Ground state of 3 logarithmic charges on the half-line x > −2 beside 2 fixed charges

3 classical unit charges move on the half-line x > −2, with the pair energy −ln|x − x′|. Each also has the energy U(x) = x − (3/2) ln|x + 2| − (3/2) ln|x|, from a uniform field, a charge 3/2 fixed at −2 and a charge 3/2 fixed at 0. Find the lowest energy E₀, and how many charges lie on each side of 0.

Bounds, including the cost of any other n, are rounded outwards (lower ones down, upper ones up). Gaps come from the printed bounds.

With the order fixed, and the number n of charges left of 0, every term is convex, so the energy lies above its tangent plane and a stationary point is that sector's minimum. Following Stieltjes, let y = Π(x − x_i). The force on x_i from the other mobile charges is y″/(2y′), and must equal U′ = 1 − (3/2)/(x + 2) − (3/2)/x. So (x² + 2x)y″ + (−2x² + 2x + 6)y′ vanishes at all 3 zeros of y, and is a multiple of y. The leading power fixes the factor as −6x + λ, with λ still free.

Moving −6xy to the left leaves a tridiagonal eigenvalue problem for λ:
1 ↦ 6x
x ↦ 4x² + 2x + 6
x² ↦ 2x³ + 6x² + 16x
x³ ↦ 12x³ + 30x²
The leading minors of λ minus this matrix, by the three-term recursion, are
λ
λ² − 2λ − 36
λ³ − 8λ² − 88λ + 216
λ⁴ − 20λ³ − 52λ² + 1392λ − 432

The last has 4 real roots. Each gives a y with a different n, as isolating its zeros in interval arithmetic shows, so every sector is covered. Σx and E use the unrounded zeros.
λ | Σx | zeros | n | E, at least
−8.148 | 10.074 | 1.169, 3.002, 5.903 | 0 | −4.9439
0.314 | 5.843 | −1.401, 2.151, 5.093 | 1 | −6.775905
8.909 | 1.546 | −1.584, −0.908, 4.038 | 2 | −5.5401
18.925 | −3.462 | −1.688, −1.194, −0.58 | 3 | −1.0612
Each sector attains its E, so −6.775905 ≤ E₀ ≤ −6.775904, with n = 1. Any other n costs at least 1.2 more. For n = 1, y ≈ x³ − 5.843x² + 0.8048x + 15.35.

Cluster bounds, for comparison. Averaging over all subsets of m charges, E is 6/(m(m − 1)) times the mean energy of a subset in the weaker field tU, with t = (m − 1)/2. The same equation gives a subset's minimum. The last column is the gap per pair, relative to the unit coupling.
m | t | best positions | minimum | factor | lower bound | gap
2 | 1/2 | −1.388, 3.981 | −2.63936 | 3 | −7.919 | 38%